A characteristic polynomial for the three-state quantum Potts model on an open chain of three sites

The bonds ⟨ij⟩ are 1–2, 2–3. Each site has one of three colours. A bond with equal colours has energy J, and each change of one site's colour has amplitude −h. Enclose the lowest eigenvalue E₀ for
  (a) J = −4; h = 1 on site 2 and 2 elsewhere
  (b) J = 3; h = 1 on site 2 and 2 elsewhere

Bounds are rounded outwards (lower ones down, upper ones up). Percentages come from the rounded numbers as printed.

(a) No off-diagonal element is positive, so by Perron–Frobenius some ground state is nonnegative and has every symmetry. Up to the site permutation (1 3), and renaming the colours, the amplitudes (with their weights) are ψ₁ on AAA (3), ψ₂ on AAB (12), ψ₃ on ABA (6), ψ₄ on ABC (6). The weight w counts the configurations that share an amplitude. H is symmetric for the squared norm Σ wψ², and ⟨H⟩ = Σ wψ(Hψ)/Σ wψ². On the amplitudes, H acts as
  (Hψ)₁ = −8ψ₁ − 8ψ₂ − 2ψ₃
  (Hψ)₂ = −2ψ₁ − 7ψ₂ − 2ψ₃ − 3ψ₄
  (Hψ)₃ = −ψ₁ − 4ψ₂ − ψ₃ − 4ψ₄
  (Hψ)₄ = −6ψ₂ − 4ψ₃
The sums of the principal minors, size by size, are −8 − 7 − 1 = −16; 40 + 6 − 1 − 18 − 16 = 11; 6 + 144 + 128 + 34 = 312; −172. So q(x) = det(x − H) = x⁴ + 16x³ + 11x² − 312x − 172.

Expand about a whole number just below the spectrum: q(−14 + u) = u⁴ − 40u³ + 515u² − 2188u + 864. The roots u are real because H is Hermitian, and positive because the signs alternate. With cₖ the coefficient of uᵏ, Σ 1/u = −c₁/c₀ and Σ 1/u² = (c₁² − 2c₀c₂)/c₀², and each sum exceeds the term of the lowest root. Σ 1/u = 547/216 gives E₀ ≥ −13.6052 (Newton's step), and Σ 1/u² = (2188² − 2·864·515)/864² gives E₀ ≥ −14 + 864/√3897424 ≥ −13.5624. The quotient of the sums is a weighted mean of the roots, so E₀ ≤ −14 + 2188·864/3897424 ≤ −13.5149. The trial state ψ = (5, 3, 2, 2) has Hψ = (−68, −41, −27, −26) and ⟨H⟩ = (−1020 − 1476 − 324 − 312)/(75 + 108 + 24 + 24) = −1044/77 ≤ −13.5584.

Hence −13.5624 ≤ E₀ ≤ −13.5584, a gap of 0.072% of the trial energy's depth below the best unsymmetrized configuration (at −8). Numerically (uncertified) E₀ ≈ −13.56136, so the upper bound has 74% of the slack.

(b) Now
  (Hψ)₁ = 6ψ₁ − 8ψ₂ − 2ψ₃
  (Hψ)₂ = −2ψ₁ − 2ψ₃ − 3ψ₄
  (Hψ)₃ = −ψ₁ − 4ψ₂ − ψ₃ − 4ψ₄
  (Hψ)₄ = −6ψ₂ − 4ψ₃
The minors add to 6 − 1 = 5; −16 − 8 − 8 − 18 − 16 = −66; −64 − 108 − 96 − 78 = −346; −368. So q(x) = x⁴ − 5x³ − 66x² + 346x − 368.

Now q(−9 + u) = u⁴ − 41u³ + 555u² − 2597u + 1378. Σ 1/u = 49/26 gives E₀ ≥ −8.4694, and Σ 1/u² = (2597² − 2·1378·555)/1378² gives E₀ ≥ −9 + 1378/√5214829 ≥ −8.3966. Their quotient gives E₀ ≤ −9 + 2597·1378/5214829 ≤ −8.3137. The trial state ψ = (4, 5, 7, 7) has Hψ = (−30, −43, −59, −58) and ⟨H⟩ = (−360 − 2580 − 2478 − 2436)/(48 + 300 + 294 + 294) = −1309/156 ≤ −8.3910.

Hence −8.3966 ≤ E₀ ≤ −8.3910, a gap of 0.067% of the trial energy's depth below the best unsymmetrized configuration (at 0). Numerically E₀ ≈ −8.39449, so the upper bound has 62% of the slack.